Testing eight moments of five fermion modes

The c are fermion operators, and n = c†c. Does any state have these means?
  (a) ⟨n₂⟩ = 0.76, ⟨n₄⟩ = 0.48, ⟨n₅⟩ = 0.56, ⟨n₁n₅⟩ = 0.24, ⟨n₃n₄⟩ = 0.2, ⟨n₂c†₁c₅⟩ = 0.44, ⟨n₂c†₃c₄⟩ = 0.12, ⟨c†₁c†₄c₅c₃⟩ = 0.12
  (b) ⟨n₂⟩ = 0.66, ⟨n₄⟩ = 0.66, ⟨n₅⟩ = 0.66, ⟨n₁n₅⟩ = 0.34, ⟨n₃n₄⟩ = 0.08, ⟨n₂c†₁c₅⟩ = 0.24, ⟨n₂c†₃c₄⟩ = −0.12, ⟨c†₁c†₄c₅c₃⟩ = 0
  (c) ⟨n₂⟩ = 0.45, ⟨n₄⟩ = 0.25, ⟨n₅⟩ = 0.25, ⟨n₁n₅⟩ = 0.2, ⟨n₃n₄⟩ = 0.2, ⟨n₂c†₁c₅⟩ = −0.1, ⟨n₂c†₃c₄⟩ = −0.1, ⟨c†₁c†₄c₅c₃⟩ = 0.05
  (d) ⟨n₂⟩ = 0.14, ⟨n₄⟩ = 0.56, ⟨n₅⟩ = 0.1, ⟨n₁n₅⟩ = 0, ⟨n₃n₄⟩ = 0.16, ⟨n₂c†₁c₅⟩ = 0.1, ⟨n₂c†₃c₄⟩ = −0.04, ⟨c†₁c†₄c₅c₃⟩ = 0.2

(a) For A = x₁·c†₁c₅ + x₂·n₂ + x₃·c†₃c₄ with real x, every state has ⟨A†A⟩ = xᵀMx ≥ 0 (the G condition). Here Mᵢⱼ is the real part of ⟨Oᵢ†Oⱼ⟩, for the operators O in A. The given means are real, so the adjoint of each operator has the same mean:
  M₁₁ = ⟨n₅⟩ − ⟨n₁n₅⟩; M₁₂ = ⟨n₂c†₁c₅⟩; M₁₃ = −⟨c†₁c†₄c₅c₃⟩
  M₂₂ = ⟨n₂⟩; M₂₃ = ⟨n₂c†₃c₄⟩
  M₃₃ = ⟨n₄⟩ − ⟨n₃n₄⟩
With the given numbers, M = [[0.32, 0.44, −0.12], [0.44, 0.76, 0.12], [−0.12, 0.12, 0.28]]. No principal 2 × 2 minor is negative. Completing squares,
  25xᵀMx = (1/7)(−3x₁ + 3x₂ + 7x₃)² + (1/329)(47x₁ + 86x₂)² − (224/47)x₂².

The squared forms are independent, so a negative coefficient makes xᵀMx negative for some x, and no state has these means. For example, A = −n₂ + 2c†₁c₅ + c†₃c₄ demands ⟨n₂⟩ + ⟨n₄⟩ + 4⟨n₅⟩ − 4⟨n₁n₅⟩ − ⟨n₃n₄⟩ − 4⟨n₂c†₁c₅⟩ − 2⟨n₂c†₃c₄⟩ − 4⟨c†₁c†₄c₅c₃⟩ ≥ 0, but 0.76 + 0.48 + 4·0.56 − 4·0.24 − 0.2 − 4·0.44 − 2·0.12 − 4·0.12 = −0.16.

(b) With the given numbers, M = [[0.32, 0.24, 0], [0.24, 0.66, −0.12], [0, −0.12, 0.58]]. Completing squares,
  50xᵀMx = (4x₁ + 3x₂)² + (3/2)(4x₂ − x₃)² + (55/2)x₃².

No square has a negative coefficient, which proves nothing by itself. But the means are those of −2|11100⟩ + 3|11010⟩ − 2|11001⟩ − 2|10110⟩ + 3|10101⟩ + 2|10011⟩ + 4|01011⟩ (created in the order of the modes), of squared norm 50.

(c) With the given numbers, M = [[0.05, −0.1, −0.05], [−0.1, 0.45, −0.1], [−0.05, −0.1, 0.05]]. Completing squares,
  20xᵀMx = (x₁ − 2x₂ − x₃)² + (1/5)(5x₂ − 4x₃)² − (16/5)x₃².

No state has these means: A = n₂ + 2c†₁c₅ + 2c†₃c₄ demands ⟨n₂⟩ + 4⟨n₄⟩ + 4⟨n₅⟩ − 4⟨n₁n₅⟩ − 4⟨n₃n₄⟩ + 4⟨n₂c†₁c₅⟩ + 4⟨n₂c†₃c₄⟩ − 8⟨c†₁c†₄c₅c₃⟩ ≥ 0, but 0.45 + 4·0.25 + 4·0.25 − 4·0.2 − 4·0.2 + 4·(−0.1) + 4·(−0.1) − 8·0.05 = −0.35.

(d) With the given numbers, M = [[0.1, 0.1, −0.2], [0.1, 0.14, −0.04], [−0.2, −0.04, 0.4]]. Completing squares,
  50xᵀMx = 5(x₁ + x₂ − 2x₃)² + 2(x₂ + 4x₃)² − 32x₃².

No state has these means: A = −n₂ + 2c†₁c₅ + c†₃c₄ demands ⟨n₂⟩ + ⟨n₄⟩ + 4⟨n₅⟩ − 4⟨n₁n₅⟩ − ⟨n₃n₄⟩ − 4⟨n₂c†₁c₅⟩ − 2⟨n₂c†₃c₄⟩ − 4⟨c†₁c†₄c₅c₃⟩ ≥ 0, but 0.14 + 0.56 + 4·0.1 − 0.16 − 4·0.1 − 2·(−0.04) − 4·0.2 = −0.18.